Temple's bound for H₆⁵⁺ as a piece of the square lattice

Nuclei 1–6, each of charge 1, are fixed in the xy plane at (0,2), (1,0), (1,1), (1,2), (2,2) and (3,2), in units of 3. An electron in ℝ³, at distances r₁, …, r₆ from them, has H = −½Δ − 1/r₁ − … − 1/r₆ in atomic units. We enclose its ground energy E from a trial function's mean ⟨H⟩ and variance σ².

Bounds are rounded outwards (lower ones down, upper ones up), and gaps come from the printed numbers. Each basis's ⟨H⟩ and Eckart's numerator are rounded up, and ρ and Eckart's denominator down.

The point group is Cs, and no two sites are equivalent. The distances, which the sums use unrounded, are
site | to 1 | to 2 | to 3 | to 4 | to 5 | to 6 | others' charge/distance, summed | ⟨H⟩ in its 1s orbital
1 | 0 | 6.71 | 4.24 | 3 | 6 | 9 | 0.996 | −1.49
2 | 6.71 | 0 | 3 | 6 | 6.71 | 8.49 | 0.916 | −1.41
3 | 4.24 | 3 | 0 | 3 | 4.24 | 6.71 | 1.29 | −1.78
4 | 3 | 6 | 3 | 0 | 3 | 6 | 1.33 | −1.82
5 | 6 | 6.71 | 4.24 | 3 | 0 | 3 | 1.22 | −1.71
6 | 9 | 8.49 | 6.71 | 6 | 3 | 0 | 0.878 | −1.37

The ground state has no node, so the group leaves it unchanged, and all trial functions below are invariant too. If ρ is at most the next level of that symmetry, then ⟨(H−E)(H−ρ)⟩ ≥ 0, so E ≥ ⟨H⟩ − σ²/(ρ − ⟨H⟩) once ⟨H⟩ < ρ. Birman–Schwinger with N Sturmian shells on each of the 6 sites and a bounded tail certifies these floors under the first three such levels:
N | lowest | second | third | time
2 | −3.57 | −3.57 | −3.56 | 40 ms
4 | −2.20 | −2.11 | −2.09 | 60 ms
6 | −1.99 | −1.82 | −1.78 | 0.1 s
8 | −1.94 | −1.75 | −1.70 | 0.7 s
10 | −1.924 | −1.731 | −1.673 | 3.2 s
So take ρ = −1.74.

As a first trial function u, add up
2e^(−0.8r₁²);
e^(−0.8r₂²);
2e^(−0.1r₃²) + 7e^(−0.8r₃²);
2e^(−0.1r₄²) + 10e^(−0.8r₄²);
4e^(−0.8r₅²).
With T = −½Δ and V = T − H, normalized u has ⟨T⟩ = 0.3814, ⟨V⟩ = 2.2170, ‖Tu‖² = 0.575, 2⟨Tu,Vu⟩ = 2.511 and ⟨V²⟩ = 5.668. So ⟨H⟩ is in [−1.8356, −1.8355] and σ² = ‖Hu‖² − ⟨H⟩² ≈ 0.575 − 2.511 + 5.668 − 3.369, from unrounded integrals, is at most 0.363, which gives E ≥ −1.8356 − 0.363/0.0955 ≥ −5.64.

Now give each site Gaussians with exponents 0.02×2.5ʲ, j = 0–31 for s, 1–10 for p, 1–6 for d and 2–4 for f, and keep their combinations of that symmetry; the interval integrals take 39 s. Temple uses the Ritz vector, and Lehmann's bound is Temple's maximized over the basis, which grows in j or in angular momentum, whichever gives the smaller σ². The split is the percentage of σ² within 0.12 of a site, from 0.12 to 1.2, and beyond 1.2 (uncertified).
basis | size | ⟨H⟩ | σ² ≤ | split | Temple | Lehmann | its gap/(−E)
s, j≤3 | 24 | −1.845 | 0.282 | 35/53/12 | −4.54 | −4.34 | 130%
s, j≤6 | 42 | −1.897 | 0.215 | 79/16/5 | −3.27 | −3.05 | 60%
s, j≤10 | 66 | −1.899 | 0.0578 | 71/10/19 | −2.27 | −2.24 | 18%
s, j≤15 | 96 | −1.899 | 0.0212 | 21/27/52 | −2.04 | −2.02 | 6.3%
sp, j≤15 | 216 | −1.9121 | 0.00620 | 66/9/25 | −1.949 | −1.947 | 1.8%
sp, j≤20 | 246 | −1.9121 | 0.00261 | 18/23/59 | −1.928 | −1.927 | 0.78%
spd, j≤20 | 354 | −1.91288 | 0.000537 | 77/6/17 | −1.9160 | −1.9159 | 0.16%
spd, j≤25 | 384 | −1.912888 | 0.000165 | 27/19/54 | −1.91385 | −1.91376 | 0.046%
spdf, j≤25 | 456 | −1.912913 | 7.00×10⁻⁵ | 65/14/21 | −1.91332 | −1.91327 | 0.019%
spdf, j≤31 | 492 | −1.912913 | 3.04×10⁻⁵ | 19/31/50 | −1.91309 | −1.91304 | 0.0066%
In the last row Temple's bound is 3.04×10⁻⁵/0.173 ≈ 0.00018 under ⟨H⟩, and beats the Sturmian floor −1.924.

Raising the top exponent from 4.9 to 191 divides σ² by 3.7 and lifts Temple's bound by 1.0, while the unrounded ⟨H⟩ moves by 0.002. A missing cusp costs variance in proportion to (charge × ψ)² at the site. The best ψ has |ψ| = 0.079 at {1}, |ψ| = 0.032 at {2}, |ψ| = 0.30 at {3}, |ψ| = 0.43 at {4}, |ψ| = 0.18 at {5} and |ψ| = 0.017 at {6}, which, counting every site, predicts shares of 2%, <1%, 29%, 59%, 10% and <1%; within 0.12 of the sites, the row s, j≤6 has 2%, <1%, 29%, 58%, 11% and <1%.

Leaving out some of the 492 functions moves the two unrounded bounds as follows:
left out | ⟨H⟩ rises by | Lehmann falls by
j>10 | 7.7×10⁻⁶ | 0.21
exponents up to 0.05 | 3.3×10⁻⁷ | 4.3×10⁻⁶
p | 0.0010 | 0.018
d | 0.00059 | 0.0087
f | 2.4×10⁻⁵ | 0.00049
those on {1} | 0.0012 | 0.0075
those on {2} | 0.00021 | 0.0011
those on {3} | 0.017 | 0.017
those on {4} | 0.035 | 0.13
those on {5} | 0.0059 | 0.0071
those on {6} | 5.9×10⁻⁵ | 0.00041

The second level's floor from N = 4, −2.11, is under E itself and can't serve as ρ. With ρ = −1.82 from N = 6, Temple's last gap would be 0.00033 in place of 0.00018. Lehmann's method with two levels under ρ = −1.68 gives E ≥ −1.91301. Its floor for the second level of this symmetry, with the second Ritz value, puts that level in [−1.71435, −1.71381], which is [0.19856, 0.19920] above E. By Eckart's inequality, at most (⟨H⟩ − E)/(ρ − E) ≤ 9.7×10⁻⁵/0.173 ≤ 0.00057 of the last Ritz vector's squared norm lies outside the true state. Altogether −1.91301 ≤ E ≤ −1.912913.